Temple's inequality by Wick ordering in two dimensions

(a) A particle in two dimensions has H = −∇² + V with V = x²y²/10 + 4x² + y² (ħ²/2m = 1). E₀ is its lowest energy. Enclose E₀ from the mean and variance of H in a Gaussian.
(b) As in (a), with V = x²y² + 4x² + y².

Bounds are rounded outwards (lower ones down, upper ones up), and energy variances are rounded up. Gaps and percentages come from the rounded numbers as printed.

(a) The ground state is unchanged by every reversal of coordinates that keeps V; let E₁ be the next such level. With V₀ = 4x² + y²,
  V − V₀ = x²y²/10
V₀'s first such excited state is the one that grows as y² times its Gaussian, at 2 + 1 + 2 + 2 = 7, so E₁ ≥ 7 = ρ. If E₁ ≥ ρ, then (H − E₀)(H − ρ) ≥ 0, so a state of mean energy η < ρ and variance σ² gives Temple's bounds η − σ²/(ρ − η) ≤ E₀ ≤ η.

If a Gaussian φ² gives x the variance α, the Wick powers :x²: = x² − α, :x³: = x³ − 3αx and :x⁴: = x⁴ − 6αx² + 3α² are orthogonal, with ⟨(:xⁿ:)²⟩ = n!αⁿ. Mixed powers are their products. In them, the constant term of Hφ/φ is η and the rest gives σ².

Take φ = e^(−x² − y²/2), with variances (1/4, 1/2). Then
  Hφ/φ = x²y²/10 + 3
    = (1/10):x²y²: + (1/20):x²: + (1/40):y²: + 241/80
  σ² = (1/10)²(1/16) + (1/20)²(1/8) + (1/40)²(1/2) ≤ 0.00125
with 50% of that from :x²y²:. So η = 241/80 and E₀ ≥ 241/80 − 0.00125/(7 − 241/80) = 76871/25520 > 3.01218.

So 3.01218 ≤ E₀ ≤ 3.01250, a gap of 0.011% of the zero-point energy. Numerically (uncertified) E₀ ≈ 3.012337. On the same scale the lower bound misses it by under 0.01%, and the upper by under 0.01%.

(b) With V₀ = 4x² + y²,
  V − V₀ = x²y²
V₀'s first such excited state is the one that grows as y² times its Gaussian, at 2 + 1 + 2 + 2 = 7, so E₁ ≥ 7 = ρ.

Take φ = e^(−x² − y²/2), with variances (1/4, 1/2). Then
  Hφ/φ = x²y² + 3
    = :x²y²: + (1/2):x²: + (1/4):y²: + 25/8
  σ² = (1/16) + (1/2)²(1/8) + (1/4)²(1/2) ≤ 0.125
with 50% of that from :x²y²:. So η = 25/8 and E₀ ≥ 25/8 − 0.125/(7 − 25/8) = 767/248 > 3.0927.

Take φ = e^(−13x²/12 − 7y²/12), with variances (3/13, 3/7). Then
  Hφ/φ = x²y² − 25x²/36 − 13y²/36 + 10/3
    = :x²y²: − (67/252):x²: − (61/468):y²: + 851/273
  σ² = (324/8281) + (67/252)²(18/169) + (61/468)²(18/49) ≤ 0.0529
with 74% of that from :x²y²:. So η = 851/273 and E₀ ≥ 851/273 − 0.0529/(7 − 851/273) > 3.1035.

So 3.1035 ≤ E₀ ≤ 3.1173, a gap of 0.44% of the zero-point energy. Numerically (uncertified) E₀ ≈ 3.11187. On the same scale the lower bounds 3.0927 and 3.1035 miss it by 0.62% and 0.27%, and the upper bounds 3.1250 and 3.1173 by 0.42% and 0.17%.